The Neumann gap of a hexomino

· A · ·
· B · ·
C D E F

With ∂ψ/∂n = 0 on the boundary of these 6 unit squares, the continuum −∇² has λ₁ = 0. Bound λ₂. Refine the bounds with high-order elements.

Bounds are rounded outwards (lower ones down, upper ones up). Widths come from the printed bounds.

Let m be the mean of ψ on a square. Over adjacent pairs, Σ(m − m′)² ≤ ∫|∇ψ|², and the variance within the squares is at most ∫|∇ψ|²/π². Adding the variances between and within them gives 1/λ₂ ≤ 1/a + 1/π², where a is the gap of the squares' graph Laplacian.

The graph is a tree. Join every pair of squares by its path. By Cauchy–Schwarz, 6/a is at most the largest total length of the paths through one link.

link | smaller side | sizes | each side's summed distances to it | total length
BD | AB | 2, 4 | 1, 4 | 2×4 + 4×1 + 2×4 = 20
DE | EF | 2, 4 | 1, 4 | 2×4 + 4×1 + 2×4 = 20
AB | A | 1, 5 | 0, 8 | 5 + 8 = 13
EF | F | 1, 5 | 0, 8 | 5 + 8 = 13
CD | C | 1, 5 | 0, 6 | 5 + 6 = 11

So a ≥ 3/10 and λ₂ ≥ 0.291. The Laplacian has the diagonal (1, 2, 1, 3, 2, 1). With 0.381 taken off it, the pivots are 0.619, 0.0035, 0.619, −285, 1.62, 0.0027. Only D's is negative, so a > 0.381 and λ₂ ≥ 0.366. From above, try a bilinear ψ with these corner values:

  · −16 −16   ·   ·
  · −12 −12   ·   ·
 −5  −5   0  15  20
 −5  −3   5  15  20

Summed from A to F, ∫|∇ψ|² = (96 + 604 + 16 + 336 + 1000 + 150)/6 = 367, ∫ψ² = (7104 + 2188 + 736 + 186 + 3250 + 11100)/36 = 2047/3 and ∫ψ = −1/4. Without its mean, ψ gives λ₂ ≤ 0.538. On triangles of diameter h, Crouzeix–Raviart elements with Liu's correction, and conforming linear ones, give these lower and upper bounds:

h | edges | lower | upper | width/upper | time
1 | 43 | 0.426 | 0.537 | 21% | 10 ms
1/2 | 158 | 0.455 | 0.497 | 8.5% | 20 ms
1/4 | 604 | 0.466 | 0.483 | 3.5% | 40 ms
1/8 | 2360 | 0.4714 | 0.4775 | 1.3% | 0.1 s (also bounding λ₃ to λ₆)

The finest mesh also proves λ₃ ≥ ρ = 0.828. For a normalized trial state u of energy Λ < ρ and a field σ with div σ = −Λu and σ·n = 0 on the walls, let η² = ∫|σ − ∇u|². Lehmann–Goerisch gives 1/λ₂ ≤ 1/Λ + ρη²/(Λ²(ρ − Λ)).

degree | triangles | η² | lower | upper Λ | width/upper | time
2 | 24 | 0.011 | 0.457 | 0.482 | 5.2% | 10 ms
3 | 72, graded | 0.00015 | 0.47410 | 0.47446 | 0.076% | 20 ms
4 | 120, graded | 4.3×10⁻⁶ | 0.474337 | 0.474348 | 0.0023% | 50 ms